A wire network of seven cells at flux 1/8 per square

1 2 2 · 3
1 2 2 2 2
1 4 5 6 7

Equal digits mark the unit squares of one cell, and thin wires follow the cells' outlines. With f = 1/8 flux quanta per square, bound the lowest eigenvalue λ of (−i d/ds − a)², where a is the vector potential along a wire and junctions are Kirchhoff. In a superconductor, λ sets the Little–Parks shift of Tc.

Bounds are rounded outwards (lower ones down, upper ones up). Percentages come from the printed bounds.

From the picture's lower left corner, the junctions are at A(1, 3), B(4, 2), C(5, 2), D(1, 1), E(2, 1), F(3, 1), G(4, 1), H(5, 1), I(1, 0), J(2, 0), K(3, 0), L(4, 0). A ring of length P whose flux is δ from an integer costs at least (2πδ/P)². Share out each wire's kinetic energy among rings:

cells enclosed | wires | P | flux | level | share | share×level ≥
1 | AD AI DI | 8 | 3/8 | 9π²/1024 | 1/6 | 0.0144
2 | AB AD BC CH DE EF FG GH | 12 | 3/4 | π²/576 | 1/6 | 0.0028
3 | BC BC′ | 4 | 1/8 | π²/256 | 1/2 | 0.0192
5 | EF EJ FK JK | 4 | 1/8 | π²/256 | 1/3 | 0.0128
7 | GH GL HL | 4 | 1/8 | π²/256 | 1/6 | 0.0064
1, 4 | AD AI DE EJ IJ | 10 | 1/2 | π²/100 | 1/6 | 0.0164
6, 7 | FG FK GH HL KL | 6 | 1/4 | π²/144 | 1/6 | 0.0114
4, 5, 6 | DE DI EF FG GL IJ JK KL | 8 | 3/8 | 9π²/1024 | 1/6 | 0.0144
1, 2, 3, 4, 7 | AB AI BC′ CH EF EJ FG GL HL IJ | 20 | 3/2 | π²/400 | 1/6 | 0.0041
1, 2, 3, 6, 7 | AB AI BC′ CH DE DI EF FK HL KL | 20 | 3/2 | π²/400 | 1/6 | 0.0041
1, 2, 4, 5, 6 | AB AI BC CH GH GL IJ JK KL | 16 | 3/2 | π²/256 | 1/3 | 0.0128
2, 3, 4, 5, 6, 7 | AB AD BC′ CH DI HL IJ JK KL | 16 | 11/8 | 9π²/4096 | 1/6 | 0.0036

No wire's shares may exceed 1 in all, and each wire collects share×level from every ring through it. The phase θ is for later.

wire | cells beside it | ℓ | θ = 2πf∫x dy | share used | cost per probability
AB | 2 | 4 | −3π/4 | 1 | 0.0028 + 0.0041 + 0.0041 + 0.0128 + 0.0036 = 0.0274
AD | 1, 2 | 2 | −π/2 | 2/3 | 0.0144 + 0.0028 + 0.0164 + 0.0036 = 0.0372
AI | 1 | 5 | 0 | 1 | 0.0144 + 0.0164 + 0.0041 + 0.0041 + 0.0128 = 0.0518
BC | 2, 3 | 1 | 0 | 1 | 0.0028 + 0.0192 + 0.0128 = 0.0348
BC′ | 3 | 3 | −π/4 | 1 | 0.0192 + 0.0041 + 0.0041 + 0.0036 = 0.0310
CH | 2 | 1 | −5π/4 | 1 | 0.0028 + 0.0041 + 0.0041 + 0.0128 + 0.0036 = 0.0274
DE | 2, 4 | 1 | 0 | 2/3 | 0.0028 + 0.0164 + 0.0144 + 0.0041 = 0.0377
DI | 1, 4 | 1 | −π/4 | 2/3 | 0.0144 + 0.0144 + 0.0041 + 0.0036 = 0.0365
EF | 2, 5 | 1 | 0 | 1 | 0.0028 + 0.0128 + 0.0144 + 0.0041 + 0.0041 = 0.0382
EJ | 4, 5 | 1 | −π/2 | 2/3 | 0.0128 + 0.0164 + 0.0041 = 0.0333
FG | 2, 6 | 1 | 0 | 2/3 | 0.0028 + 0.0114 + 0.0144 + 0.0041 = 0.0327
FK | 5, 6 | 1 | −3π/4 | 2/3 | 0.0128 + 0.0114 + 0.0041 = 0.0283
GH | 2, 7 | 1 | 0 | 5/6 | 0.0028 + 0.0064 + 0.0114 + 0.0128 = 0.0334
GL | 6, 7 | 1 | −π | 5/6 | 0.0064 + 0.0144 + 0.0041 + 0.0128 = 0.0377
HL | 7 | 2 | −5π/4 | 5/6 | 0.0064 + 0.0114 + 0.0041 + 0.0041 + 0.0036 = 0.0296
IJ | 4 | 1 | 0 | 1 | 0.0164 + 0.0144 + 0.0041 + 0.0128 + 0.0036 = 0.0513
JK | 5 | 1 | 0 | 1 | 0.0128 + 0.0144 + 0.0128 + 0.0036 = 0.0436
KL | 6 | 1 | 0 | 1 | 0.0114 + 0.0144 + 0.0041 + 0.0128 + 0.0036 = 0.0463

The cheapest wire bounds the whole, so λ ≥ 0.0274, set by AB and CH. From above, London's trial state has constant modulus. If its phase winds (0, 1, 0, 0, 0, 0, 0) times around the cells, its loop currents 2πj obey Kirchhoff's equations, with lengths as resistances and winding − flux as the source:

8j₁ − 2j₂ − j₄ = −3/8
−2j₁ + 12j₂ − j₃ − j₄ − j₅ − j₆ − j₇ = 1 − 3/4
−j₂ + 4j₃ = −1/8
−j₁ − j₂ + 4j₄ − j₅ = −1/8
−j₂ − j₄ + 4j₅ − j₆ = −1/8
−j₂ − j₅ + 4j₆ − j₇ = −1/8
−j₂ − j₆ + 4j₇ = −1/8

Thus j ≈ (−0.0581, −0.0122, −0.0343, −0.0654, −0.0665, −0.0635, −0.0502), and Σj×(right side) ≈ 0.05373. Times 4π², over the total length 29, this gives λ ≤ 0.07315. The windings (1, 1, 0, 0, 0, 0, 0) give the next-lowest value, 0.1046.

Solving on each wire gives an exact count. The levels below k² number Σ⌊kℓ/π⌋ plus the negative pivots of the Hermitian matrix with diagonal Σ cot kℓ and off-diagonals −Σexp(iθ)/sin kℓ.

Here every kℓ is below π, so only the pivots count.

k | pivots, A to L | count
0.2469 | 2.87, 5.22, 3.76, 7.88, 9.78, 10.2, 10.3, 3.54, 5.77, 6.01, 5.94, 0.0040 | 0
0.247 | 2.87, 5.22, 3.76, 7.88, 9.77, 10.2, 10.3, 3.54, 5.76, 6.01, 5.93, −0.0032 | 1

The count gives 0.060959 ≤ λ ≤ 0.061009. The rings reach 45% of that upper bound, and London's exceeds it by 20%.

The three methods at this and other fields:

flux f | rings' bound, best shares | λ | London's bound | windings
1/16 | 0.0185 | 0.0422 to 0.0423 | 0.0463 | (0, 1, 0, 0, 0, 0, 0)
1/8 | 0.0294 | 0.060959 to 0.061009 | 0.0732 | (0, 1, 0, 0, 0, 0, 0)
3/16 | 0.0415 | 0.0966 to 0.0967 | 0.134 | (1, 1, 0, 0, 0, 0, 0)
1/4 | 0.0422 | 0.0922 to 0.0923 | 0.166 | (1, 2, 0, 0, 0, 0, 0)
3/8 | 0.0350 | 0.0999 to 0.1000 | 0.323 | (1, 3, 0, 0, 1, 0, 0)
1/2 | 0.0474 | 0.136 to 0.137 | 0.364 | (2, 3, 0, 0, 1, 0, 1)